Zero-range trimers of two identical ¹⁷⁴Yb bosons and one ¹⁷³Yb atom

Two identical ¹⁷⁴Yb bosons and one ¹⁷³Yb atom are at rest in the continuum, with orbital angular momentum L = 0. Units are such that ħ²/2m = 173/174 and 1. The ¹⁷⁴Yb–¹⁷³Yb pairs alone have zero-range s-wave forces, which act only while the third particle's wave number q is below Λ = 1. The scattering length is a = −50, −100, −1000, ∞, 1000, 300 or 40. Enclose the trimers' energies E = −B.

Bounds and ranges are rounded outwards (lower ends down, upper ends up), with λ rounded up. Percentage excesses come from the printed bounds.

Counting levels. Below the dimer threshold, the number of levels under −B equals the number of eigenvalues above 1 of the Skorniakov–Ter-Martirosian kernel K(q, q′) on 0 < q < Λ (Birman–Schwinger). With k = ħ²/2m, a pair ij and its spectator l have kinetic energy κp² + νq², where κ = kᵢ + kⱼ and ν = kₗ + kᵢkⱼ/κ, and d(q) is the pair's inverse scattering amplitude. Passing a particle k from a pair κ to a pair κ′ contributes w/(π sin φ) times the Legendre function Q₀(z) = artanh(1/z), where sin φ = k/√(κκ′) and w counts the exchanges:
¹⁷⁴Yb–¹⁷³Yb has κ = 347/174 and ν ≈ 1.493, so d(q) = √(0.7486q² + 0.5014B) − 1/a;
w = 1 and sin φ ≈ 0.5014 give K ≈ 0.6348 Q₀[((347/174)q² + (347/174)q′² + B)/(2qq′)]/√(d(q) d(q′)).
These decimals are rounded, and everything is calculated from the unrounded κ, ν and sin φ.

Scale invariance. At B = 1/a = 0 and without the cut-off, K multiplies q^(is − 1/2) by 2w sinh(φs)/[s sin 2φ cosh(πs/2)]. At s = 0 and φ ≈ 0.52526 this becomes 2wφ/sin 2φ, which is at most λ = 1.211. It falls to 1 at s₀ ∈ [0.41521, 0.41522], so when every a is infinite there is an Efimov tower, with energy ratios tending to exp(2π/s₀) ≈ 3.7×10⁶. Since Q₀ is positive and falls as B grows, Schur's test rules out levels below −B if d(q) ≥ λq√(ν/κ) for all q < Λ. Take a = ∞. The worst q is Λ, so B ≤ κ(λΛ√(ν/κ) + 1/a)² − νΛ² ≤ 0.697.

Sharper tests. A trace of K² or K⁴ below 1 also excludes levels. For two-sided bounds, K is interpolated at n Gauss points on each of about 12 panels (more at shallower depths). Analyticity bounds the error in the Hilbert–Schmidt norm by a δ ∝ 3⁻ⁿ, and no eigenvalue moves by more. For the lowest level:
test | B ≥ | B ≤ | its excess over the best lower bound | time
Schur's test | – | 0.697 | 6.1×10⁶% | <0.01 s
tr K² < 1 | – | 0.000417 | 3552% | 0.05 s
tr K⁴ < 1 | – | 3.49×10⁻⁵ | 206% | 0.07 s
n = 7, δ ≈ 0.25 | – | 0.0118 | 1.0×10⁵% | 0.05 s
n = 10, δ ≈ 0.0094 | 6.7×10⁻⁶ | 1.9×10⁻⁵ | 66% | 0.1 s
n = 14, δ ≈ 0.00012 | 1.13×10⁻⁵ | 1.15×10⁻⁵ | 0.71% | 0.1 s
n = 19, δ ≈ 4.8×10⁻⁷ | 1.14192×10⁻⁵ | 1.14202×10⁻⁵ | 0.0088% | 0.3 s
At that level K's largest eigenvalues in size are about 1.000, 0.622, 0.342, 0.182 and 0.097; all but the 1 are slack in the traces. As the depth below threshold shrinks, the three highest eigenvalues rise (uncertified; the trace runs over all, unrounded):
depth | first | second | third | tr K²
0.001 | 0.8383 | 0.3709 | 0.1472 | 0.8660
0.0001 | 0.9374 | 0.5110 | 0.2466 | 1.218
1×10⁻⁵ | 1.003 | 0.6283 | 0.3482 | 1.571
1×10⁻⁶ | 1.048 | 0.7235 | 0.4443 | 1.924
1×10⁻⁷ | 1.081 | 0.8001 | 0.5317 | 2.277
1×10⁻⁹ | 1.122 | 0.9115 | 0.6768 | 2.983
1×10⁻¹¹ | 1.147 | 0.9852 | 0.7866 | 3.690

The spectrum, with n = 19 (14 for the last column) and up to five levels. Depths are measured from the threshold.
a | threshold B | depths of the levels | any other is shallower than
−50 | 0 | none found | 1×10⁻¹¹
−100 | 0 | none found | 1×10⁻¹¹
−1000 | 0 | none found | 1×10⁻¹¹
∞ | 0 | [1.141×10⁻⁵, 1.143×10⁻⁵] | 1×10⁻¹¹
1000 | 1.994×10⁻⁶ | [3.574×10⁻⁵, 3.575×10⁻⁵]; [2.025×10⁻¹⁰, 2.030×10⁻¹⁰] | 2×10⁻¹⁰
300 | 2.216×10⁻⁵ | [0.0001131, 0.0001132] | 2×10⁻⁹
40 | 0.001246 | [0.001471, 0.001472] | 1×10⁻⁷